Four quantum particles joined as a tree with two leaves: bounds from springs

Four distinguishable particles of mass 1, except that number 4 has mass 2, move in the two-dimensional continuum at zero total momentum. They are bonded along 12, 14, 23, and H = Σpᵢ²/2mᵢ + Σ_bonds v(r), with ħ = 1. Bound the ground-state energy E for v = −1/r and v = r.

Bounds are rounded outwards (lower ones down, upper ones up), and the constants in their formulas in the safe direction. Percentages come from the printed numbers.

If the kinetic energy is at least Σap², with each p conjugate to its bond, then E is at least the sum of the lowest levels e(a) of ap² + v. The naive split divides each particle's 1/2m equally among its bonds. Any springs kr²/2 on the bonds give a split that wastes nothing: if their ground state has ⟨r²⟩ = D on a bond, then a = kD²/2 and p = Σₗ⟨rₗ·r⟩pₗ/⟨r²⟩ (optimized Hall–Post). In the tables D, a and e are rounded down in turn, and sums count each bond of a row. For k = 1 the normal modes' z = ω² solve 2z³ − 11z² + 16z − 5 = 0, and are 0.429, 1.76, 3.31, so Σω = ΣD ≈ 3.801.
bonds | naive a | D | a
12 | 1/4 + 1/4 = 1/2 | 1.293786 | 0.836941
14 | 1/4 + 1/4 = 1/2 | 1.148765 | 0.659830
23 | 1/4 + 1/2 = 3/4 | 1.358608 | 0.922907

For v = −1/r, scaling gives e(a) = −1/a. The best springs obey k ∝ 1/D^(3/2), solved by iteration (0.03 s) and rounded.
bond | naive e | e at k = 1 | tuned k | D | a | e
12 | −2.0000 | −1.1949 | 0.58 | 1.6822 | 0.8206 | −1.2187
14 | −2.0000 | −1.5156 | 1 | 1.1691 | 0.6833 | −1.4635
23 | −1.3334 | −1.0836 | 0.43 | 2.0541 | 0.9071 | −1.1025
Summing over bonds gives E ≥ −5.3334 (naive), −3.7941 (k = 1) and −3.7847 (tuned k). Parabolas α + 0.39 kr²/2 that touch v lie above it, so envelope theory gives Σα + Σω ≤ −2.8370 + 3.0282 × √0.39, and E ≤ −0.9458. A Gaussian with variances sD has ⟨H⟩ ≤ 0.75705/s − 2.9998/√s, so E ≤ −2.9716 at s = 0.255. Write it as exp(−ρ²/4s). Any function of this hyperradius ρ sees at most −0.50470∇² − 6.3826/ρ in 6 dimensions, the operator that reproduces those terms, so E ≤ −3.2286. On a tree, a product of two-body ground states has no cross terms, so E ≤ 2 e(1) + e(3/4) ≤ −3.3333. A sum of 50 Gaussians reaches −3.6734 (4.3 s).
Thus −3.7847 ≤ E ≤ −3.6734. Relative to the best upper bound, the three splits fall short by 45%, 3.3% and 3.0%, and the envelope misses by 74%. Tuning the springs closes 8% of the gap left at k = 1.

For v = r, scaling gives e(a) ≥ 1.73721 a^(1/3). The best springs obey k ∝ 1/√D, solved by iteration (0.03 s) and rounded.
bond | naive e | e at k = 1 | tuned k | D | a | e
12 | 1.3788 | 1.637132 | 0.93 | 1.339769 | 0.834666 | 1.635648
14 | 1.3788 | 1.512387 | 1 | 1.151692 | 0.663197 | 1.514955
23 | 1.5783 | 1.691368 | 0.9 | 1.430800 | 0.921234 | 1.690346
Summing over bonds gives E ≥ 4.3359 (naive), 4.840887 (k = 1) and 4.840949 (tuned k). Parabolas α + 0.908 kr²/2 that touch v lie above it, so envelope theory gives Σα + Σω ≤ 1.7547 + 3.6854 × √0.908, and E ≤ 5.2665. A Gaussian with variances sD has ⟨H⟩ ≤ 0.92135/s + 4.2949 √s, so E ≤ 4.8590 at s = 0.569. Functions of its hyperradius see at most −0.61424∇² + 1.8277 ρ in 6 dimensions, so E ≤ 4.8510. On a tree, a product of two-body ground states has no cross terms, so E ≤ 2 e(1) + e(3/4) ≤ 5.0529, as e(1) ≤ 1.73722. A sum of 50 Gaussians reaches 4.8429 (5.1 s).
Thus 4.840949 ≤ E ≤ 4.8429. Relative to the best upper bound, the three splits fall short by 10%, 0.042% and 0.040%, and the envelope misses by 8.7%. Tuning the springs closes 3% of the gap left at k = 1.